Onsager's bound for 8 line charges in a round harmonic trap

8 classical line charges (or point vortices) move in a plane: 6 of kind A (charge q = 1, stiffness s = 1) and 2 of kind B (charge q = 1, stiffness s = 8). A pair at distance r has the energy −qq′ ln r, and the trap gives each particle qsρ²/2, where ρ is its distance from the centre. Enclose the lowest energy E₀.

Bounds are rounded outwards (lower ones down, upper ones up). Percentage gaps come from the printed bounds.

Onsager's idea is to smear each charge over a disc of radius a. By Newton's theorem that can only lower the repulsions, and it adds the self-energy q²(1/8 − ½ ln a). The result is a charged fluid, whose energy is convex in its density, so it can't lie below the fluid's equilibrium.

The fluid. A layer that encloses the charge y balances at ρ² = y/s, and adds (y/2)(1 − ln(y/s)) per unit charge, whose integral is y²(3/8 − ¼ ln(y/s)). Stiffer kinds lie inside, with empty gaps between them.
kind | y | ρ | energy
B | 0 to 2 | 0 to 0.5 | 2.886
A | 2 to 8 | 1.414 to 2.828 | −10.078
The total is −7.192.

Smearing also raises a particle's trap energy by (1/4)qsa². The two costs are least at a² = q/s, when the disc has the fluid's density, and then total q²(3/8 − ½ ln a). The table uses the unrounded a.
kind | a | cost each | cost in all
A | 1 | 0.375 | 2.250
B | 0.3536 | 0.89486 | 1.790
Subtracting 4.040 gives E₀ ≥ −11.232.

The best of 300 numerical descents gives −11.232 ≤ E₀ ≤ −10.987. Its particles lie at these ρ:
kind | fluid | crystal | 2a | median distance to the nearest particle of any kind
A | 1.41–2.83 | 6 at 2.11–2.13 | 2.00 | 1.92
B | 0.00–0.50 | 2 at 0.25 | 0.71 | 0.50

Overlapping discs account for 6.4% of the gap (uncertified, from unrounded values): 1 BB pair within 0.71, the closest at 0.50. The rest is the smeared crystal's energy above the fluid's. Relative to Σq² = 8, the gap is 3.1%. Other shapes, each at its best size, do no better:
smearing | lower bound | gap
hollow rings | −11.618 | 7.9%
Gaussian clouds | −11.386 | 5.0%
discs of one radius, 0.603 | −12.22 | 15%